Frustrating spins 1/2 on a 12-site fragment of the triangular lattice

All 12 sites have spin s = 1/2. H = Σ J Sᵢ·Sⱼ over 19 bonds:
J = 4 on 1–4, 3–4, 4–5, 5–6, 7–8, 8–9, 9–10, 9–12
J = 1 on 2–6, 5–7, 6–8, 7–11
J = x on 1–3, 2–5, 4–7, 5–8, 6–9, 8–11, 10–12
As x rises from 0, bound the first point x* at which the ground state's total spin changes.

Bounds are rounded outwards (lower ones down, upper ones up), and the intercepts and slopes of the states' lines are rounded up. Percentages come from the printed bounds.

Write H = A + xB. For x ≤ 0, Lieb–Mattis applies to the sublattices {1,2,3,5,8,10,11,12} and {4,6,7,9}, of spins 8×1/2 = 4 and 4×1/2 = 2, so S = 2. Let E be the lowest energy with S = 2, and F that of the other 6 sectors. Certified diagonalization (<0.1 s) gives, at x = 0:
S | multiplets | energy ≥ | slope ⟨B⟩ ≤
0 | 132 | −15.063 | 0.727
1 | 297 | −15.111 | 0.838
2 | 275 | −15.204 | 1.038
3 | 154 | −12.018 | 1.163
4 | 54 | −7.956 | 0.831
5 | 11 | 0.425 | 1.487
The one sector left out has energy ≥ 8.999.

Split B into solvable pieces, with S(…) summing spins:
  0.5 S₅·S(2,8) ≥ −0.5×(1/2)×(1 + 1) = −0.5; likewise S₈·S(5,11)
  S₁·S₃ ≥ −(1/2)×(1/2 + 1) = −0.75; likewise S₁₀·S₁₂
  0.5 S₂·S₅ ≥ −0.5×(1/2)×(1/2 + 1) = −0.375; likewise S₈·S₁₁
  S₄·S₇ ≥ −(1/2)×(1/2 + 1) = −0.75; likewise S₆·S₉
Pairs in several pieces get their full J: 2×0.5 = 1 on 2–5, 5–8 (and pairs equivalent by symmetry). So B ≥ −2×0.5 − 2×0.75 − 2×0.375 − 2×0.75 = −4.75. By Weyl, F ≥ −15.111 − 4.75x while E's state at x = 0 gives E ≤ −15.203 + 1.038x, so x* ≥ 0.092/5.788 ≥ 0.0158.

E and F are concave, so they lie above their chords and below their states' lines ⟨A⟩ + x⟨B⟩. The spin holds while one of E's lines is under F's chords, and has changed once one of F's lines is under E's chords. A coarse scan first finds the spin changed at x = 1, so start there.
x = 1: E ≥ −14.37 with line −14.958 + 0.589x, and F ≥ −14.454 (S = 1) with line −14.808 + 0.355x.
  −15.203 + 1.038x minus F's chord is −0.092 at 0 and 0.289 at 1, so x* ≥ 1×0.092/0.381 ≥ 0.24.
  −14.808 + 0.355x minus E's chord is 0.396 at 0 and −0.083 at 1, so x* ≤ 1×0.396/0.479 ≤ 0.83.
x = 0.5: E ≥ −14.731 with line −15.152 + 0.844x, and F ≥ −14.727 (S = 1) with line −15.07 + 0.69x.
  [0, 0.5] is safe: at worst, at 0.5, −14.730 < −14.727.
  −15.152 + 0.844x minus F's chord is −0.003 at 0.5 and 0.146 at 1, so x* ≥ 0.5 + 0.5×0.003/0.149 ≥ 0.51.
  −15.07 + 0.69x minus E's chord is 0.006 at 0.5 and −0.01 at 1, so x* ≤ 0.5 + 0.5×0.006/0.016 ≤ 0.69.
x = 0.6: E ≥ −14.649 with line −15.127 + 0.798x, and F ≥ −14.662 (S = 0) with line −15.023 + 0.603x.
  −15.152 + 0.844x minus F's chord is −0.003 at 0.5 and 0.0164 at 0.6, so x* ≥ 0.5 + 0.1×0.003/0.0194 ≥ 0.515.
  −15.023 + 0.603x minus E's chord is 0.0095 at 0.5 and −0.0122 at 0.6, so x* ≤ 0.5 + 0.1×0.0095/0.0217 ≤ 0.544.
x = 0.53: E ≥ −14.7053 with line −15.1453 + 0.8304x, and F ≥ −14.7059 (S = 1) with line −15.0647 + 0.6774x.
  −15.1453 + 0.8304x minus F's chord is −0.0031 at 0.5 and 0.000712 at 0.53, so x* ≥ 0.5 + 0.03×0.0031/0.003812 ≥ 0.5243.
  −15.0647 + 0.6774x minus E's chord is 0.005 at 0.5 and −0.000378 at 0.53, so x* ≤ 0.5 + 0.03×0.005/0.005378 ≤ 0.5279.
x = 0.526: E ≥ −14.7086 with line −15.1462 + 0.8322x, and F ≥ −14.7086 (S = 1) with line −15.0656 + 0.679x.
  −15.1453 + 0.8304x minus F's chord is −0.0031 at 0.5 and 0.0000904 at 0.526, so x* ≥ 0.5 + 0.026×0.0031/0.0031904 ≥ 0.5252.
  −15.0656 + 0.679x minus E's chord is 0.000154 at 0.526 and −0.00043 at 0.53, so x* ≤ 0.526 + 0.004×0.000154/0.000584 ≤ 0.5271.
x = 0.5256: E ≥ −14.709 with line −15.1463 + 0.8324x, and F ≥ −14.7088 (S = 1) with line −15.0657 + 0.6792x.
  [0.5, 0.5256] is safe: at worst, at 0.5256, −14.70884 < −14.70880.
  −15.1453 + 0.8304x minus F's chord is −0.00004176 at 0.5256 and 0.0000904 at 0.526, so x* ≥ 0.5256 + 0.0004×0.00004176/0.00013216 ≥ 0.5257.

So 0.5257 ≤ x* ≤ 0.5271. The width is 0.27% of the lower end, and Weyl's bound reached 3.0% of that end. To first order in x, S = 0 would cross at (−15.063 + 15.204)/(1.038 − 0.727) ≈ 0.453. Classical spins start to cant near 0.578. Further diagonalization finds a ground state with S = 1 at x = 0.529 and 1; S = 0 at x = 1.5, 2, 3, 5 and 10.